The best shape of cluster for the spinless t–V model on the maple-leaf lattice at n = 1/2

Spinless fermions move on an infinite two-dimensional lattice with sites A, B, C, D, E and F in each cell. Each cell's bonds, with the far end's cell offset in brackets, are of three types:
  α: A–B, A–F, B–C, C–D, D–E, E–F
  β: A–D(1,0), B–E(0,1), F–C(1,−1)
  γ: A–E(1,0), B–D(1,0), B–F(0,1), C–E(0,1), A–C(1,−1), F–D(1,−1)
Each site has five bonds.

  H = Σ_bonds [−t T_ij + V q_i q_j],

with T_ij = c†_i c_j + h.c. and q_i = n_i − ½. Here t = 1 and V = 0.5. There are n = 1/2 fermions per site, or 3 per cell, and e is the ground-state energy per site.

Which of these clusters of nine sites gives the highest lower bound on e? Sites are named by position, so B10 is site B of cell (1,0).
  (a) A01 B01 F01 D02 E02 B10 C11 D11 E11
  (b) A01 B01 F01 A02 F02 C10 D10 E11 F11
  (c) A00 B00 A01 B01 E01 F01 F02 C11 D11
  (d) A01 B01 A02 F02 A11 D11 E11 F11 C20
  (e) A01 B01 C01 D01 E01 E02 F02 C10 D11
  (f) A00 B00 E01 F01 A10 B10 C10 D10 D20
  (g) A01 B01 C01 F01 E02 F02 C10 D11 E11
  (h) A01 B01 C01 E02 F02 C10 C11 D11 E11
  (i) A00 B00 C00 A01 E01 F01 C10 D10 E10

Bounds are rounded outwards (lower ones down, upper ones up). Gaps come from the printed numbers.

Averaging a ground state over the lattice's symmetries keeps its energy and gives equivalent terms equal means. All sites are equivalent. So if a cluster operator h has the same total coefficient, for each type of term, as one cell of H − μ Σ q_i, then 6e = ⟨h⟩, which is at least the lowest level λ of h over all sectors of particle number. Each bound has its own best μ, and a cluster's means refer to a mixture of the lowest states of h with the right density. A cell has six α bonds, three β bonds and six γ bonds, so with the sites numbered as listed, equal weights are:
cluster | bonds | shape | weight of a bond (α, β, γ) | of a site
(a) | α 12 13 45 78 89, β 18 25 69, γ 19 28 | two triangles, five dangling sites | 6/5, 1, 3 | 2/3
(b) | α 12 13 45 67 89, β 36, γ 16 18 25 37 68 | three triangles, four dangling sites | 6/5, 3, 6/5 | 2/3
(c) | α 12 34 36 56 89, β 25 39 78, γ 26 47 49 79 | four triangles, one dangling site | 6/5, 1, 3/2 | 2/3
(d) | α 12 34 58 67 78, β 16 89, γ 17 24 26 46 59 | four triangles, one dangling site | 6/5, 3/2, 6/5 | 2/3
(e) | α 12 23 34 45 67, β 19 26, γ 18 27 29 36 79 | four triangles, three dangling sites | 6/5, 3/2, 6/5 | 2/3
(f) | α 12 34 56 67 78, β 18 23 47 59, γ 24 28 48 69 | five triangles | 6/5, 3/4, 3/2 | 2/3
(g) | α 12 14 23 56 89, β 18 25 47, γ 17 19 26 28 35 68 79 | seven triangles | 6/5, 1, 6/7 | 2/3
(h) | α 12 23 45 78 89, β 18 24 57, γ 16 19 25 28 34 58 69 | seven triangles | 6/5, 1, 6/7 | 2/3
(i) | α 12 23 46 56 78 89, β 18 25 67, γ 19 26 28 35 47 68 | seven triangles | 1, 1, 1 | 2/3

Upper bounds come from trial states. Uncorrelated sites, filled at random, have energy 0. A Hartree–Fock state with about equal densities on all sites gives e ≤ −0.9623. Separate strips holding 9/10 of the bonds, in matrix-product states of bond dimension 50, give e ≤ −0.8943. A gap is the distance from a lower bound to −0.9623, relative to the energy 0.9623 gained over the uncorrelated sites.

Each bound is at its best μ. N lists the particle numbers in one optimal mixture, with uncertified probabilities.
cluster | equal weights | optimized weights | gap | N | seconds
(a) | −1.5539 | −1.2125 | 26% | 4 (0.50), 5 (0.50) | 0.6
(b) | −1.4790 | −1.1806 | 23% | 4 (0.55), 5 (0.39), 6 (0.06) | 0.8
(c) | −1.3533 | −1.2272 | 28% | 4 (0.572), 5 (0.352), 6 (0.075), others (0.001) | 0.4
(d) | −1.3331 | −1.1859 | 23% | 4 (0.50), 5 (0.50) | 0.8
(e) | −1.3548 | −1.1758 | 22% | 4 (0.50), 5 (0.50) | 1
(f) | −1.3015 | −1.2169 | 26% | 4 (0.53), 5 (0.44), 6 (0.03) | 0.7
(g) | −1.1997 | −1.0938 | 14% | 4 (0.50), 5 (0.50) | 0.5
(h) | −1.1721 | −1.0810 | 12% | 4 (0.50), 5 (0.50) | 0.4
(i) | −1.1116 | −1.0509 | 9.2% | 4 (0.50), 5 (0.50) | 0.1

Cluster (i) is best either way. Reweighting helps (a) most, by 0.3414.

The weights of (c), at μ = 1.07, round to
  h = −2.76 T_34 − 1.79 T_36 − 0.81 T_56 − 0.64 T_89 − 0.32 T_25 − 1.83 T_39 − 0.85 T_78 − 0.69 T_26 − 1.78 T_47 − 2.12 T_49 − 1.41 T_79 + 1.34 q_3 q_4 + 0.71 q_3 q_6 + 0.28 q_5 q_6 + 0.67 q_8 q_9 − 0.03 q_2 q_5 + 1.12 q_3 q_9 + 0.41 q_7 q_8 + 0.09 q_2 q_6 + 0.54 q_4 q_7 + 1.4 q_4 q_9 + 0.97 q_7 q_9 − 0.24 q_2 − 0.73 q_3 − 1.49 q_4 − 0.39 q_5 − 0.34 q_6 − 0.65 q_7 − 0.18 q_8 − 2.4 q_9.
With 0, 1, 2, … fermions the lowest levels are about 5.08, −3.47, −6.17, −7.364, −7.368, −7.368, −7.359, −7.03, −5.52, −1.34. The proved minimum gives e ≥ −7.3676/6 ≥ −1.2280. A separate certificate, not shown, has less rounded coefficients, and its own minimum over all particle numbers gives −1.2272.

The weights of (h), at μ = 0.77, round to
  h = −2.03 T_12 − 1.37 T_23 − 0.5 T_45 − 0.62 T_78 − 1.48 T_89 − 1.49 T_18 − 1.24 T_24 − 0.27 T_57 − 0.48 T_16 − 1.01 T_19 − 1.21 T_25 − 1.72 T_28 − 0.56 T_34 − 0.75 T_58 − 0.27 T_69 + 1.11 q_1 q_2 + 0.72 q_2 q_3 + 0.16 q_4 q_5 + 0.6 q_7 q_8 + 0.41 q_8 q_9 + 0.78 q_1 q_8 + 0.64 q_2 q_4 + 0.08 q_5 q_7 + 0.04 q_1 q_6 + 0.34 q_1 q_9 + 0.85 q_2 q_5 + 1.13 q_2 q_8 + 0.03 q_3 q_4 + 0.59 q_5 q_8 + 0.02 q_6 q_9 − 0.86 q_1 − 1.02 q_2 − 0.2 q_3 − 0.41 q_4 − 0.15 q_5 − 0.01 q_6 − 0.24 q_7 − 1.29 q_8 − 0.44 q_9.
The levels are about 4.18, −2.98, −5.56, −6.442, −6.485, −6.490, −6.481, −5.99, −4.32, −0.44. The proved minimum gives e ≥ −6.4896/6 = −1.0816. A separate certificate with less rounded coefficients gives −1.0810.

For (i), at μ = 0.88, h is the sum over rows of the coefficient times the average of the operators.
operators | equal share | mean at equal shares (uncertified) | optimized coefficient, rounded
T_ij on α bonds, total −6:
  T_12, T_56, T_78 | 1/2 | 0.36 | −2.96
  T_23, T_46, T_89 | 1/2 | 0.26 | −3.04
T_ij on γ bonds, total −6:
  T_19, T_35, T_47 | 1/2 | 0.63 | −2
  T_26, T_28, T_68 | 1/2 | 0.39 | −4
q_i q_j on α bonds, total 3:
  q_1 q_2, q_5 q_6, q_7 q_8 | 1/2 | −0.04 | 2.22
  q_2 q_3, q_4 q_6, q_8 q_9 | 1/2 | −0.03 | 0.78
q_i q_j on γ bonds, total 3:
  q_1 q_9, q_3 q_5, q_4 q_7 | 1/2 | −0.12 | −0.13
  q_2 q_6, q_2 q_8, q_6 q_8 | 1/2 | −0.04 | 3.13
q_i, total −5.28:
  q_1, q_5, q_7 | 1/3 | −0.08 | −1.3
  q_2, q_6, q_8 | 1/3 | −0.05 | −3.16
  q_3, q_4, q_9 | 1/3 | 0.13 | −0.82
The terms that leave no choice add −3(T_18 + T_25 + T_67)/3 + 1.5(q_1 q_8 + q_2 q_5 + q_6 q_7)/3.
The levels are about 4.51, −1.98, −4.29, −6.288, −6.306, −6.305, −6.274, −5.56, −3.52, −0.77. The proved minimum gives e ≥ −6.3058/6 ≥ −1.0510. A separate certificate with less rounded coefficients gives −1.0509. Equal weights let ⟨T_19⟩ exceed ⟨T_26⟩ by 0.24, and the optimum brings both to about 0.28.

The gap 0.0886 of (i) splits among the terms of H by the difference of their uncertified means:
term | coefficient per site | mean in the bound | in the best trial state | part of the gap
T_ij on α bonds | −1 | 0.516 | 0.423 | 0.093
T_ij on β bonds | −0.5 | 0.386 | 0.458 | −0.036
T_ij on γ bonds | −1 | 0.279 | 0.266 | 0.013
q_i q_j on α bonds | 0.5 | −0.076 | −0.045 | 0.016
q_i q_j on β bonds | 0.25 | −0.041 | −0.052 | −0.003
q_i q_j on γ bonds | 0.5 | −0.029 | −0.018 | 0.006

Two shapes can share H, each adding its own λ. Pairing (i) with (a), (b), (c), (d), (e), (f), (g) or (h) gains nothing at this precision.

Result: −1.0509 ≤ e ≤ −0.9623, a gap of 9.2%. The lower bound comes from the separate certificate for cluster (i).

With V set to zero, the optimized bounds become (a) −1.1181, (b) −1.1143, (c) −1.1531, (d) −1.1159, (e) −1.1121, (f) −1.1446, (g) −1.0346, (h) −1.0204 and (i) −0.9928, so the lead is unchanged.